Barta bounds for the 7hφ level of ClNa²⁷⁺ at R = 2

An electron in ℝ³ has H = −½Δ − 17/r_A − 11/r_B in atomic units, with A and B fixed 2 apart. With ξ = (r_A+r_B)/2 and η = (r_B−r_A)/2, 7hφ is ρ³e^(3iφ)f(ξ)g(η), in cylindrical ρ and φ, where f has one node and g has 2 nodes. We enclose its energy E without any integral.

Bounds are rounded outwards (lower ones down, upper ones up). Gaps come from the printed bounds.

For E = −(1/2)p², 2r_Ar_B(H−E) acts on fg as the sum of
X = −(ξ²−1)∂² − 8ξ∂ + p²(ξ²−1) − 56ξ and Y = −(1−η²)∂² + 8η∂ + p²(1−η²) − 12η.
X's second eigenvalue α and Y's third β grow with p and cancel at 7hφ, so α + β ≥ 0 at some p proves E ≥ −(1/2)p². Barta's inequality, applied between the nodes, keeps them within the ranges of Xf/f and Yg/g for trial functions with the right numbers of nodes. These ratios have poles unless Xf and Yg vanish at the nodes.

From below, take p = 3.88, t = (ξ−1)/(ξ+1) in [0,1), and f = (ξ+1)^(3.22) e^(−3.88ξ)h(t). Then Xf/f has the term (7.76×7.22 − 56)ξ ≥ 0.0272, and the rest is −37.8672 − 20.0284t − [t(1−t)²h″ + (4 − 11.08t − 8.44t²)h′]/h. Put h = (t−0.306)exp(∫v dt) with v ≈ 0.6133, which makes Xf vanish at 0.306. That makes the rest
−27.2484 − 3.0917t + 4.7016t² − 0.3761t³,
whose turning and end values are −27.2484 at t = 0, −27.7709 at 0.34 and −26.0146 at 1. Adding the ξ term's 0.0272, α ≥ −27.744.
Put g = (η+0.14)(η−0.54)exp(∫v dη) with v = ℓ + (η+0.14)(η−0.54)(−0.18), where ℓ ≈ 1.0392 + 0.9987η has the least degree that makes Yg vanish at −0.14 and 0.54. Then Yg/g = 15.0544 − 12η − 15.0544η² − (1−η²)(2.1792 + 1.8946η + 0.7675η² − 0.3855η³ + 0.0324η⁴) + 8η(1.0528 + 1.0707η − 0.18η²) − (−15.3140 − 5.6759η − 4.1390η² + 0.72η³), the last bracket coming from differentiating the factor (η+0.14)(η−0.54). That is
28.1892 + 0.2039η − 0.9378η² + 0.1201η³ + 0.7351η⁴ − 0.3855η⁵ + 0.0324η⁶,
whose turning and end values are 28.0805 at η = −1, 27.7874 at −0.74, 28.2006 at 0.11 and 27.9574 at 1. So β ≥ 27.787, α + β ≥ 0.043, and E ≥ −(1/2)(3.88)² ≥ −7.528. Here and below, coefficients are shown rounded, but each step and value uses the exact ones.

From above, take p = 3.8, and f = (ξ+1)^(3.36) e^(−3.8ξ)h(t). Then Xf/f has the term (7.6×7.36 − 56)ξ ≤ −0.064, and the rest is −38.976 − 21.370t − [t(1−t)²h″ + (4 − 10.48t − 8.72t²)h′]/h. Put h = (t−0.316)exp(∫v dt) with v ≈ 0.617, which makes Xf vanish at 0.316. That makes the rest
−28.786 − 4.487t + 4.907t² − 0.381t³,
whose turning and end values are −28.786 at t = 0, −29.851 at 0.48 and −28.746 at 1. Adding the ξ term's −0.064, α ≤ −28.80.
Put g = (η+0.14)(η−0.54)exp(∫v dη) with v = ℓ + (η+0.14)(η−0.54)(−0.15), where ℓ ≈ 1.039 + 0.999η has the least degree that makes Yg vanish at −0.14 and 0.54. Then Yg/g = 14.44 − 12η − 14.44η² − (1−η²)(2.162 + 1.925η + 0.806η² − 0.318η³ + 0.023η⁴) + 8η(1.051 + 1.059η − 0.15η²) − (−15.338 − 5.556η − 4.115η² + 0.6η³)
= 27.616 + 0.036η − 0.498η² + 0.442η³ + 0.783η⁴ − 0.318η⁵ + 0.023η⁶,
whose turning and end values are 27.763 at η = −1, 27.438 at −0.68, 27.616 at 0.04, 27.595 at 0.39 and 28.083 at 1. So β ≤ 28.09, α + β ≤ −0.71, and E ≤ −(1/2)(3.8)² ≤ −7.22.

At p = 3.88, α's floor −27.744 becomes −34.81 with the node 0.306 at 0.296 and −29.84 with the node 0.306 at 0.316. At p = 3.88, β's floor 27.787 becomes 25.89 with the node −0.14 at −0.19, 20.95 with the node −0.14 at −0.09, 17.64 with the node 0.54 at 0.49, 24.09 with the node 0.54 at 0.59 and 26.17 without the coefficient −0.18. Without (ξ+1)^(3.22), Xf/f would fall like −24.96ξ and give no bound.

Tuning p, the nodes and the polynomials in the two exponents, of the listed degrees in t and η, gives these bounds on E. It starts from a fit to the finite-difference results below. The slack is how far the floors lie under α and β at the true p.
degrees | lower | upper | gap/(−E) | slack under α, β | time
1, 2 | −7.56 | −7.32 | 3.2% | 0.1, 0.5 | 60 ms
1, 3 | −7.50 | −7.37 | 1.7% | 0.1, 0.04 | 60 ms
2, 4 | −7.4856 | −7.4762 | 0.13% | 0.02, 0.02 | 60 ms
2, 5 | −7.4836 | −7.4788 | 0.064% | 0.02, 0.001 | 70 ms
3, 6 | −7.48067 | −7.48008 | 0.0079% | 0.0003, 0.0006 | 80 ms
4, 8 | −7.480566 | −7.480547 | 0.00025% | 6×10⁻⁵, 2×10⁻⁵ | 0.1 s

Finite differences, uncertified, give E ≈ −7.48056 and α = −β ≈ −27.92, with f vanishing at t ≈ 0.308 and g vanishing at η ≈ −0.144 and 0.539.